A four-state model of the π population of N3 in 1,3,4-oxadiazole, bounded by hand

1,3,4-Oxadiazole, C₂H₂N₂O, is the planar ring O–CH–N–N–CH, numbered 1 to 5 in that order. The ring atoms lie on a circle in the yz plane, with z pointing from its centre to O1 and numbers increasing from +z towards +y, and outside bonds are radial. Its bonds, and their symmetric copies, are O1–C2 = 1.34, C2–N3 = 1.30, N3–N4 = 1.38 and C–H = 1.09 Å. Take the Coulomb Hamiltonian Ĥ of 6 π electrons (30 more are frozen) in 5 orbitals: π₁² π₂² π₃² of Hartree–Fock (RHF) in cc-pVDZ, and the 2 virtual π combinations closest to the STO-3G space. A is the π population of N3, the number of electrons in its atomic orbital, averaged over its C₂v images. Atomic orbitals are the valence STO-3G functions, projected on the active orbitals and Löwdin-orthogonalized.

Keep only the RHF determinant Φ and the normalized parts π₂ π₃ → π₄ π₅ of ĤΦ, π₃ → π₅ of AΦ and π₃² → π₄² of ĤΦ. In that order, rounding defines a finite model. With rows separated by semicolons, the energy above Φ's, in 0.01 Eh, is
H = [0, 11, 0, 8; 11, 93, 4, −11; 0, 4, 47, −8; 8, −11, −8, 69],
and A = 1.1707 + 0.01B, with
B = [0, 0, 34, 0; 0, −10, 24, 0; 34, 24, 13, 0; 0, 0, 0, −17].
Enclose ⟨B⟩ in the lowest eigenvector ψ of H, whose eigenvalue is E₀. Bounds are rounded outwards.

The bounds on s² and 2sΔ, and the second proof's energy U, are rounded up before they are used. Widths and the percentage come from the printed numbers.

Without its first row and column, H has Gershgorin discs that start at 93 − 4 − 11 = 78, 47 − 4 − 8 = 35 and 69 − 11 − 8 = 50. By interlacing, its second eigenvalue is at least β = 35. The discs of B give −45 ≤ B ≤ 71. A trial vector with mean energy U and variance σ² is within an angle of ψ whose sine s obeys s² ≤ σ²/(σ² + (β − U)²). If B has mean b and variance Δ² in it, splitting ψ along and across it gives b − 2sΔ − s²(b + 45) ≤ ⟨B⟩ ≤ b + 2sΔ + s²(71 − b).

Φ itself has U = b = 0, σ² = 11² + 8² = 185 and Δ² = 34² = 1156. So s² ≤ 185/(185 + 35²) ≈ 0.132, 2sΔ ≤ 24.8, and ⟨B⟩ lies in [−31, 35].

First-order perturbation theory gives (1, −11/93, 0/47, −8/69), and 20 times that rounds to v = (20, −2, 0, −2). Then v·v = 408, Hv = (−38, 56, 8, 44) and Bv = (0, 20, 632, 34), so U = −960/408 ≈ −2.3529, σ² = 6580/408 − U² ≈ 10.591, b = −108/408 ≈ −0.265 and Δ² = 400980/408 − b² ≈ 982.7. So s² ≤ 10.591/(10.591 + 37.353²) ≈ 0.00754, 2sΔ ≤ 5.45, and ⟨B⟩ lies in [−7, 6].

Correcting each entry but the first by its residual over H_ii − U gives (20, −2 − 51.3/95.4, −8/49.4, −2 − 39.3/71.4), and 5 times that rounds to v = (100, −13, −1, −13). Then v·v = 10339, Hv = (−247, 30, 5, 54) and Bv = (−34, 106, 3075, 221), so U = −25797/10339 ≈ −2.4951156, σ² = 64850/10339 − U² ≈ 0.046765, b = −10726/10339 ≈ −1.037 and Δ² = 9516858/10339 − b² ≈ 919.4. So s² ≤ 0.046765/(0.046765 + 37.495²) ≈ 3.33×10⁻⁵, 2sΔ ≤ 0.350, and ⟨B⟩ lies in [−1.39, −0.68].

A second proof needs no gap. If H + λB − L is positive, its mean in ψ gives λ⟨B⟩ ≥ L − E₀ ≥ L − U, with U = −2.49511 from the last v. Each L is just under the lowest eigenvalue of H + λB, found numerically, at the best of 12 round λ of each sign. For λ = 0.005 and L = −2.50183 that matrix is [2.50183, 11, 0.17, 8; 11, 95.45183, 4.12, −11; 0.17, 4.12, 49.56683, −8; 8, −11, −8, 71.41683]. Eliminating from the last row up, exactly but shown rounded, leaves [1.605683, 12.232203, 1.066147; 12.232203, 93.757551, 2.887797; 1.066147, 2.887797, 48.670683], then [1.582328, 12.168944; 12.168944, 93.586209], and finally 1.582328 − 12.168944²/93.586209 ≈ 1×10⁻⁵. All pivots are positive, so ⟨B⟩ ≥ (−2.50183 + 2.49511)/0.005 = −1.344.

For λ = −0.005 and L = −2.49073 that matrix is [2.49073, 11, −0.17, 8; 11, 95.54073, 3.88, −11; −0.17, 3.88, 49.42573, −8; 8, −11, −8, 71.57573]. Eliminating from the last row up, exactly but shown rounded, leaves [1.596572, 12.229467, 0.724158; 12.229467, 93.850213, 2.650533; 0.724158, 2.650533, 48.531572], then [1.585767, 12.189917; 12.189917, 93.705455], and finally 1.585767 − 12.189917²/93.705455 ≈ 1×10⁻⁵. All pivots are positive, so ⟨B⟩ ≤ (−2.49073 + 2.49511)/(−0.005) = −0.876.

The second proof's interval is 1.5 times narrower than the first proof's best. Together they put ⟨B⟩ in [−1.344, −0.876], and this model's ⟨A⟩ in [1.15726, 1.16194]. Diagonalization (uncertified) gives E₀ = −2.49579, a second eigenvalue of 44.5 against β = 35, and ⟨B⟩ = −1.110, of whose size the width is 42%. With all ¹A₁ states of these orbitals, ⟨A⟩ would be 1.151; the bounds cover neither the truncation nor the rounding.